Temple's bound as a function of the coupling for a linear rotor in an axial field

(a) A linear rotor has H = L² + V with V = gP and P = 2 cos θ + cos³θ, in units of its rotational constant. E₀ is its lowest energy. Enclose E₀ by explicit functions of a small g ≥ 0.
(b) As in (a), with P = cos θ + 2 cos³θ.

Bounds are rounded outwards (lower ones down, upper ones up). Percentage gaps come from the rounded numbers as printed.

(a) The ground state has no node, so work among functions of θ alone. Here ∇²ψ = ψ″ + ψ′ cot θ, with weight sin θ. Put c = cos θ ∈ [−1, 1].

At g = 0, φ = 1 has energy 0 and the next level is 2. As
  P + 3 = c³ + 2c + 3 = (c + 1)[(c − 1/2)² + 11/4] ≥ 0
the next level stays at or above 2 − 3g. Averaging over the normalized measure, ⟨cⁿ⁺²⟩/⟨cⁿ⟩ = (n + 1)/(n + 3) and odd moments vanish, so ⟨c²⟩ = 1/3, ⟨c⁴⟩ = 1/5, ⟨c⁶⟩ = 1/7, ⟨c⁸⟩ = 1/9, ⟨c¹⁰⟩ = 1/11 and ⟨c¹²⟩ = 1/13. Then
  ⟨P⟩ = ⟨c³ + 2c⟩ = 0
  ⟨P²⟩ = ⟨c⁶ + 4c⁴ + 4c²⟩ = 1/7 + 4/5 + 4/3 = 239/105
so for g < 2/3, Temple's inequality puts E₀ between η = 0 and η − (239/105)g²/(2 − 3g).

The state ψ = (1 + gh)φ with h = −c³/12 − 5c/4 has ⟨h⟩ = 0 and cancels the first order, leaving (H − η)ψ = g²Rφ with R = Ph = −c⁶/12 − 17c⁴/12 − 5c²/2. Here
  ⟨h²⟩ = ⟨c⁶/144 + 5c⁴/24 + 25c²/16⟩ = 1/1008 + 1/24 + 25/48 = 71/126
  ⟨R⟩ = ⟨−c⁶/12 − 17c⁴/12 − 5c²/2⟩ = −1/84 − 17/60 − 5/6 = −79/70
  ⟨hR⟩ = ⟨c⁹/144 + 2c⁷/9 + 95c⁵/48 + 25c³/8⟩ = 0
  ⟨R²⟩ = ⟨c¹²/144 + 17c¹⁰/72 + 349c⁸/144 + 85c⁶/12 + 25c⁴/4⟩ = 1/1872 + 17/792 + 349/1296 + 85/84 + 5/4 = 414031/162162
So the squared norm is N = 1 + 71g²/126, and the form of H − η is q = −79g²/70. With Δ = 2 − 3g, Temple's inequality reads (Δq − g⁴⟨R²⟩)/(ΔN − q) ≤ E₀ − η ≤ q/N while ΔN > q, that is
  (−79g²/35 + 237g³/70 − 414031g⁴/162162)/(2 − 3g + 203g²/90 − 71g³/42) ≤ E₀ − η ≤ (−79g²/70)/(1 + 71g²/126)
Both sides start with the second-order term −79g²/70.

At three couplings, the last bounds on E₀ and their gap as a share of the second-order term are
g | lower | upper | numerical (uncertified) | size of that term | gap
1/15 | −0.0050174 | −0.0050033 | −0.0050075 | 0.00502 | 0.28%
1/6 | −0.03152 | −0.03086 | −0.03103 | 0.0313 | 2.1%
1/3 | −0.1321 | −0.1180 | −0.1206 | 0.125 | 11%

(b) At g = 0, φ = 1 has energy 0 and the next level is 2. As
  P + 3 = 2c³ + c + 3 = (c + 1)[2(c − 1/2)² + 5/2] ≥ 0
the next level stays at or above 2 − 3g. Averaging over the normalized measure, ⟨cⁿ⁺²⟩/⟨cⁿ⟩ = (n + 1)/(n + 3) and odd moments vanish, so ⟨c²⟩ = 1/3, ⟨c⁴⟩ = 1/5, ⟨c⁶⟩ = 1/7, ⟨c⁸⟩ = 1/9, ⟨c¹⁰⟩ = 1/11 and ⟨c¹²⟩ = 1/13. Then
  ⟨P⟩ = ⟨2c³ + c⟩ = 0
  ⟨P²⟩ = ⟨4c⁶ + 4c⁴ + c²⟩ = 4/7 + 4/5 + 1/3 = 179/105
so for g < 2/3, Temple's inequality puts E₀ between η = 0 and η − (179/105)g²/(2 − 3g).

The state ψ = (1 + gh)φ with h = −c³/6 − c has ⟨h⟩ = 0 and cancels the first order, leaving (H − η)ψ = g²Rφ with R = Ph = −c⁶/3 − 13c⁴/6 − c². Here
  ⟨h²⟩ = ⟨c⁶/36 + c⁴/3 + c²⟩ = 1/252 + 1/15 + 1/3 = 509/1260
  ⟨R⟩ = ⟨−c⁶/3 − 13c⁴/6 − c²⟩ = −1/21 − 13/30 − 1/3 = −57/70
  ⟨hR⟩ = ⟨c⁹/18 + 25c⁷/36 + 7c⁵/3 + c³⟩ = 0
  ⟨R²⟩ = ⟨c¹²/9 + 13c¹⁰/9 + 193c⁸/36 + 13c⁶/3 + c⁴⟩ = 1/117 + 13/99 + 193/324 + 13/21 + 1/5 = 2520949/1621620
So the squared norm is N = 1 + 509g²/1260, and the form of H − η is q = −57g²/70. With Δ = 2 − 3g, Temple's inequality reads (Δq − g⁴⟨R²⟩)/(ΔN − q) ≤ E₀ − η ≤ q/N while ΔN > q, that is
  (−57g²/35 + 171g³/70 − 2520949g⁴/1621620)/(2 − 3g + 73g²/45 − 509g³/420) ≤ E₀ − η ≤ (−57g²/70)/(1 + 509g²/1260)
Both sides start with the second-order term −57g²/70.

At three couplings, the last bounds on E₀ and their gap as a share of the second-order term are
g | lower | upper | numerical (uncertified) | size of that term | gap
1/15 | −0.0036224 | −0.0036125 | −0.0036154 | 0.00362 | 0.27%
1/6 | −0.02282 | −0.02236 | −0.02248 | 0.0226 | 2.0%
1/3 | −0.0966 | −0.0865 | −0.0883 | 0.0905 | 11%